Interstitial ordering on the simple cubic lattice, with a hard core, V₄, V₅ and V₇

The infinite simple cubic lattice consists of the integer points (x, y, z), with metric R² = x² + y² + z². Each site has an occupation n = 0 or 1, and H = Σ V nᵢnⱼ, counting each pair once, with couplings labelled by symmetry class. No two particles may form a pair of class 1, 2 or 3. The particles model guest atoms in the tetrahedral holes of an fcc metal, ignoring any lower symmetry of the host.

class | R² | example | pairs per site
1 | 1 | (0,0,0) to (1,0,0) | 3
2 | 2 | (0,0,0) to (1,1,0) | 6
3 | 3 | (0,0,0) to (1,1,1) | 4
4 | 4 | (0,0,0) to (2,0,0) | 3
5 | 5 | (0,0,0) to (2,1,0) | 12
7 | 8 | (0,0,0) to (2,2,0) | 6

Bound the least energy per site E₀ at each filling θ from 0 to close packing, for (V₄, V₅, V₇) = (12, −10, 1), (3, −1, 2), (20, 4, −19), (−5, 1, 3), (2, −1, −1), (20, 3, 17) and (4, 1, 1).

With spatial averages θ = ⟨n⟩ and P = ⟨nᵢnⱼ⟩, the energy per site is E = 3V₄P₄ + 12V₅P₅ + 6V₇P₇. An inequality that holds in every state of a small cluster can be averaged over all the cluster's symmetry images. That makes it a linear constraint on these moments in any configuration, periodic or not. Below, a, b, c, … are the values on a cluster's sites, in order, and brackets give the classes of their pairs. Coexisting domains of two structures attain the chord between their points (θ, E). Kanamori's method proves a chord to be E₀ by writing E minus the chord as a sum of nonnegative terms.

For (12, −10, 1), E = 36P₄ − 120P₅ + 6P₇. A search of periodic cells suggests these structures, with moments (θ, P₄, P₅, P₇):
I: the empty lattice; (0, 0, 0, 0); E = 0
II: particles only where 4x − y − 2z ≡ 0 mod 9 (9-site cell); (1/9, 0, 1/36, 0); E = −10/3
III: particles only at (0,0,0), with periods (2,0,0), (1,2,0), (1,0,2) (8-site cell); (1/8, 1/24, 1/24, 1/24); E = −13/4

On the 6-site cluster a (0,−1,0), b (−1,0,0), c (0,0,0), d (1,0,0), e (0,1,0), f (0,0,2) [ab, ac, ad, bc, be, cd, ce, de excluded; ae, bd, cf in class 4; af, bf, df, ef in 5], the integer N = a+b+c+d+e−f has ⟨N⟩ = 4θ and ⟨N²⟩ = 6θ + 2P₄ − 8P₅, so N(N−1) ≥ 0 gives L₁ = θ + P₄ − 4P₅ ≥ 0.
Chord I–II is exact, as E + 30θ = 30L₁ + 6P₄ + 6P₇ ≥ 0.
On the 13-site cluster a (0,0,−2), b (0,0,−1), c (0,−2,0), d (0,−1,0), e (−2,0,0), f (−1,0,0), g (0,0,0), k (1,0,0), l (2,0,0), m (0,1,0), o (0,2,0), p (0,0,1), r (0,0,2), add these lines, whose means follow the arrows:
  2(a + c + e + l + o + r) → 12θ
  4(bp + dm + fk) − 2(ag + cg + eg + gl + go + gr) → 0, in class 4
  −2(ad + af + ak + am + bc + be + bl + bo + cf + ck + cp + de + dl + dr + em + ep + fo + fr + ko + kr + lm + lp + mr + op) → −48P₅
  ac + ae + al + ao + ce + cl + cr + eo + er + lo + lr + or → 12P₇
Over 368 allowed states the least sum is 0, so L₂ = θ − 4P₅ + P₇ ≥ 0.
On a (0,0,−1), b (0,−1,0), c (1,−1,0), d (2,−1,0), e (0,0,0), f (1,0,0), g (2,0,0), k (0,1,0), l (1,1,0), m (2,1,0), o (1,−1,1), p (0,0,1), r (1,0,1), s (2,0,1), t (1,1,1), add:
  −(c + e + f + l + o + p + r + s + t) → −9θ
  ap + bk + cl + ot + ps → 5P₄
  ct + es + lo − (ag + bg + gk) → 0, in class 5
  −(bm + dk) → −2P₇
Over 76 allowed states the least sum is −1, so L₃ = 1 − 9θ + 5P₄ − 2P₇ ≥ 0.
Chord II–III is exact, as E − (6θ − 4) = 16L₁ + 14L₂ + 4L₃ ≥ 0.
On the cube a (0,0,0), b (1,0,0), c (0,1,0), d (1,1,0), e (0,0,1), f (1,0,1), g (0,1,1), k (1,1,1) [all pairs excluded], only one particle fits, so L₄ = 1 − 8θ ≥ 0.
Also 1/8 − θ = (1/8)L₄, so III is close-packed.

So at chemical potential μ the ground state has θ = 1/9 for −30 < μ < 6. A linear program at fixed θ also bounds E₀, starting from the range that the one-site moment leaves each term alone (Fréchet's inequalities). The table gives its bound at the θ of II and III as larger clusters are admitted, and the worst gap there, relative to |E| = 10/3 of II.

θ | 1/9 | 1/8 | gap
each term alone (Fréchet) | −40/3 | −15 | 353%
plus L on ≤ 6 sites | −10/3 | −15/4 | 15%
plus L on ≤ 8 sites | −10/3 | −15/4 | 15%
plus L on ≤ 13 sites | −10/3 | −15/4 | 15%
plus L on ≤ 15 sites | −10/3 | −13/4 | 0

For (3, −1, 2), E = 9P₄ − 12P₅ + 12P₇. The candidates are:
I: θ = 0, E = 0
II: θ = 1/9, E = −1/3
IV: particles only at (0,0,0), (2,1,1), (0,2,1), (2,3,1), (0,0,2), (2,0,3), (1,2,3), (3,2,3), with periods (4,0,0), (0,4,0), (0,0,4) (64-site cell); (1/8, 1/32, 1/32, 0); E = −3/32

Chord I–II is exact, as E + 3θ = 3L₁ + 6P₄ + 12P₇ ≥ 0.
On a (0,0,−1), b (1,0,−1), c (0,−1,0), d (1,−1,0), e (0,0,0), f (1,0,0), g (0,1,0), k (1,1,0), l (0,0,1), m (1,0,1) [ab, ac, ad, ae, af, ag, ak, bc, bd, be, bf, bg, bk, cd, ce, cf, cl, cm, de, df, dl, dm, ef, eg, ek, el, em, fg, fk, fl, fm, gk, gl, gm, kl, km, lm excluded; al, bm, cg, dk in 4; am, bl, ck, dg in 5], N = a+b+c+d+e+f+g+k+l+m has ⟨N⟩ = 10θ and ⟨N²⟩ = 10θ + 8P₄ + 8P₅, so (N−1)(N−2) ≥ 0 gives L₅ = 1 − 10θ + 4P₄ + 4P₅ ≥ 0.
Chord II–IV is exact, as E − ((69/4)θ − 9/4) = (21/4)L₂ + (9/4)L₅ + (27/4)P₇ ≥ 0.
So θ = 1/9 for −3 < μ < 69/4.

For (20, 4, −19), E = 60P₄ + 48P₅ − 114P₇. The candidates are:
I: θ = 0, E = 0
V: particles only at (0,0,0), with periods (2,2,0), (2,0,2), (0,2,2) (16-site cell); (1/16, 0, 0, 1/16); E = −57/8
VI: particles only at (0,0,0), with periods (2,0,0), (0,2,0), (0,0,2) (8-site cell); (1/8, 1/8, 0, 1/8); E = −27/4

On (0,0,0), (1,0,0), (2,2,0) [ab excluded; bc in 5; ac in 7], (a+b−c)(a+b−c−1) ≥ 0 gives L₆ = θ − P₅ − P₇ ≥ 0.
Chord I–V is exact, as E + 114θ = 114L₆ + 60P₄ + 162P₅ ≥ 0.
On a (0,0,−1), b (1,0,−1), c (0,1,−1), d (1,1,−1), e (0,−1,0), f (1,−1,0), g (−1,0,0), k (0,0,0), l (1,0,0), m (2,0,0), o (−1,1,0), p (0,1,0), r (1,1,0), s (2,1,0), t (0,2,0), u (1,2,0), v (0,0,1), w (1,0,1), β (0,1,1), γ (1,1,1), add:
  2(e + f + g + m + o + s + t + u) − 4(a + b + c + d + k + l + p + r + v + w + β + γ) → −32θ
  4(av + bw + cβ + dγ) + 2(ep + fr + gl + km + kt + lu + or + ps) → 32P₄
  4(aw + aβ + bv + bγ + cv + cγ + dw + dβ) + 2(am + at + bg + bu + ce + cs + df + do + eβ + fγ + gw + mv + oγ + sβ + tv + uw) − 2(em + eo + er + fg + fp + fs + gr + gt + ks + ku + lo + lt + mp + mu + ou + st) → 32P₅
  −8(es + fo + gu + mt) → −32P₇
  4(aγ + bβ + cw + dv) − (as + au + bo + bt + cf + cm + de + dg + eγ + fβ + gγ + mβ + ow + sv + tw + uv) → 0, in a further class 6, with R² = 6
Over 203 allowed states the least sum is −4, so L₇ = 1 − 8θ + 8P₄ + 8P₅ − 8P₇ ≥ 0.
Chord V–VI is exact, as E − (6θ − 15/2) = 54L₆ + (15/2)L₇ + 42P₅ ≥ 0.
So θ = 1/16 for −114 < μ < 6.

For (−5, 1, 3), E = −15P₄ + 12P₅ + 18P₇. The candidates are:
I: θ = 0, E = 0
VII: particles only where 3x + 5y − z ≡ 0 mod 10 (10-site cell); (1/10, 1/30, 0, 0); E = −1/2
VIII: particles only at (0,0,0), with periods (2,0,0), (0,2,0), (1,1,2) (8-site cell); (1/8, 1/12, 0, 1/24); E = −1/2

On the tetrahedron a (0,0,0), b (2,0,0), c (0,2,0), d (0,0,2) [ab, ac, ad in 4; bc, bd, cd in 7], N = b+c+d−a has ⟨N⟩ = 2θ and ⟨N²⟩ = 4θ − 6P₄ + 6P₇, so N(N−1) ≥ 0 gives L₈ = θ − 3P₄ + 3P₇ ≥ 0.
Chord I–VII is exact, as E + 5θ = 5L₈ + 12P₅ + 3P₇ ≥ 0.
On the sites of L₇, add:
  −2(a + b + c + d + e + f + g + m + o + s + t + u + v + w + β + γ) − 4(k + l + p + r) → −48θ
  2(av + bw + cβ + dγ + ep + fr + gl + km + kt + lu + or + ps) → 24P₄
  2(em + eo + er + fg + fp + fs + gr + gt + ks + ku + lo + lt + mp + mu + ou + st) + am + at + aw + aβ + bg + bu + bv + bγ + ce + cs + cv + cγ + df + do + dw + dβ + eβ + fγ + gw + mv + oγ + sβ + tv + uw → 56P₅
Over 203 allowed states the least sum is −4, so L₉ = 1 − 12θ + 6P₄ + 14P₅ ≥ 0.
Chord VII–VIII is exact, as E + 1/2 = 6L₈ + (1/2)L₉ + 5P₅ ≥ 0.
So θ = 1/10 for −5 < μ < 0. At θ = 1/10 the linear program's bound, with Fréchet's inequalities always kept, drops from −1/2 to −3/2 without L₈. No other single L matters there.

For (2, −1, −1), E = 6P₄ − 12P₅ − 6P₇. The candidates are:
I: θ = 0, E = 0
IX: particles only at (0,0,0), (0,2,2), with periods (2,0,2), (2,0,−2), (0,3,0) (24-site cell); (1/12, 0, 1/72, 1/18); E = −1/2
III: θ = 1/8, E = −1/2

On a (0,0,0), b (1,0,0), c (0,1,0), d (2,2,0) [ab, ac, bc excluded; bd, cd in 5; ad in 7], N = a+b+c−d has ⟨N⟩ = 2θ and ⟨N²⟩ = 4θ − 4P₅ − 2P₇, so N(N−1) ≥ 0 gives L₁₀ = θ − 2P₅ − P₇ ≥ 0.
Chord I–IX is exact, as E + 6θ = 6L₁₀ + 6P₄ ≥ 0.
On a (0,−1,0), b (1,−1,0), c (−1,0,0), d (0,0,0), e (1,0,0), f (2,0,0), g (−1,1,0), k (0,1,0), l (1,1,0), m (2,1,0), o (0,2,0), p (1,2,0), r (0,−1,1), s (1,−1,1), t (−1,0,1), u (0,0,1), v (1,0,1), w (2,0,1), β (−1,1,1), γ (0,1,1), ζ (1,1,1), η (2,1,1), κ (0,2,1), ξ (1,2,1), add:
  3(a + b + c + f + g + m + o + p + r + s + t + w + β + η + κ + ξ) → 48θ
  2(ak + bl + ce + df + do + ep + gl + km + rγ + sζ + tv + uw + uκ + vξ + βζ + γη) → 32P₄
  −(aγ + bζ + cv + dw + dκ + et + eξ + fu + gζ + kr + kη + ls + lβ + mγ + ou + pv) − 3(al + bk + cl + dm + dp + eg + eo + fk + rζ + sγ + tζ + uη + uξ + vβ + vκ + wγ) − 5(af + ag + bc + bm + co + fp + gp + mo + rw + rβ + st + sη + tκ + wξ + βξ + ηκ) → −144P₅
  −4(am + bg + cp + fo + rη + sβ + tξ + wκ) → −32P₇
  4(ap + bo + cm + fg + rξ + sκ + tη + wβ) − 4(aκ + bξ + cw + ft + gη + mβ + or + ps) → 0, in a further class 9, with R² = 10
Over 425 allowed states the least sum is 0, so L₁₁ = 3θ + 2P₄ − 9P₅ − 2P₇ ≥ 0.
On a cluster of 22 sites, optimized weights (not listed), checked on all 359 allowed states, give L₁₂ = 6 − 55θ + 36P₄ + 22P₅ − 29P₇ ≥ 0.
Chord IX–III is not proved: E + 9/17 = (21/34)L₁₀ + (24/17)L₁₁ + (3/34)L₁₂ ≥ 0 falls 1/34 short, at moments (3/34, 0, 3/170, 9/170) for which no structure was found.
At θ = 1/12 the linear program's bound drops from −1/2 to −23/44 without L₁₀. No other single L matters there.

For (20, 3, 17), E = 60P₄ + 36P₅ + 102P₇. The candidates are:
I: θ = 0, E = 0
X: particles only where 5x − y + 3z ≡ 0 mod 14 (14-site cell); (1/14, 0, 0, 0); E = 0
II: θ = 1/9, E = 1
IV: θ = 1/8, E = 3

Chord I–X is exact, as E = 60P₄ + 36P₅ + 102P₇ ≥ 0.
On a (0,0,0), b (1,0,0), c (2,0,0), d (0,1,0), e (1,1,0), f (2,1,0), g (0,2,0), k (1,2,0), l (2,2,0), m (0,0,1), o (1,0,1), p (2,0,1), r (0,1,1), s (1,1,1), t (2,1,1), u (0,2,1), v (1,2,1), w (2,2,1), β (1,1,2), add:
  β − (b + d + e + f + k + m + o + p + r + s + t + u + v + w) → −13θ
  2(ac + ag + cl + gl) + bk + df + mp + mu + ov + pw + rt + uw − eβ → 15P₄
  bv + bβ + dt + dβ + fr + fβ + ko + kβ + mt + mv + ou + ow + pr + pv + rw + tu → 16P₅
  2(al + cg) + mw + pu → 6P₇
  bu + bw + dp + dw + fm + fu + km + kp − 2(aβ + cβ + gβ + lβ) → 0, in class 6
Over 198 allowed states the least sum is −1, so L₁₃ = 1 − 13θ + 15P₄ + 16P₅ + 6P₇ ≥ 0.
On a cluster of 26 sites, optimized weights (not listed), checked on all 1,447 allowed states, give L₁₄ = 2 − 27θ + 32P₄ + 48P₅ + 18P₇ ≥ 0.
Chord X–II is not proved: E − ((126/5)θ − 153/80) = (99/80)L₁₃ + (27/80)L₁₄ + (2451/80)P₄ + (177/2)P₇ ≥ 0 falls 9/80 short, at moments (1/12, 0, 1/192, 0) for which no structure was found.
Chord II–IV is exact, as E − (144θ − 15) = 6L₂ + 15L₅ + 96P₇ ≥ 0.
At θ = 1/8 the linear program's bound drops from 3 to 57/20 without L₂ and 12/5 without L₅. No other single L matters there.

For (4, 1, 1), E = 12P₄ + 12P₅ + 6P₇. The candidates are:
I: θ = 0, E = 0
X: θ = 1/14, E = 0
XI: particles only where 3x + 5y − z ≡ 0 mod 12 (12-site cell); (1/12, 0, 0, 1/72); E = 1/12
II: θ = 1/9, E = 1/3
IV: θ = 1/8, E = 3/4

Chord I–X is exact, as E = 12P₄ + 12P₅ + 6P₇ ≥ 0.
Chord X–XI is not proved: E − (7θ − 25/48) = (1/16)L₁₃ + (11/48)L₁₄ + (179/48)P₄ + (3/2)P₇ ≥ 0 falls 1/48 short, at moments (1/12, 0, 1/192, 0) for which no structure was found.
Chord XI–II is not proved: E − (9θ − 11/16) = (9/16)L₁₃ + (1/16)L₁₄ + (25/16)P₄ + (3/2)P₇ ≥ 0 falls 1/48 short, at moments (1/12, 0, 1/192, 0) for which no structure was found.
Chord II–IV is exact, as E − (30θ − 3) = 3L₅ + 6P₇ ≥ 0.
At θ = 1/8 the linear program's bound drops from 3/4 to 3/5 without L₅. No other single L matters there.

The searches whose results were kept took 2 s, with candidate clusters and inequalities already listed.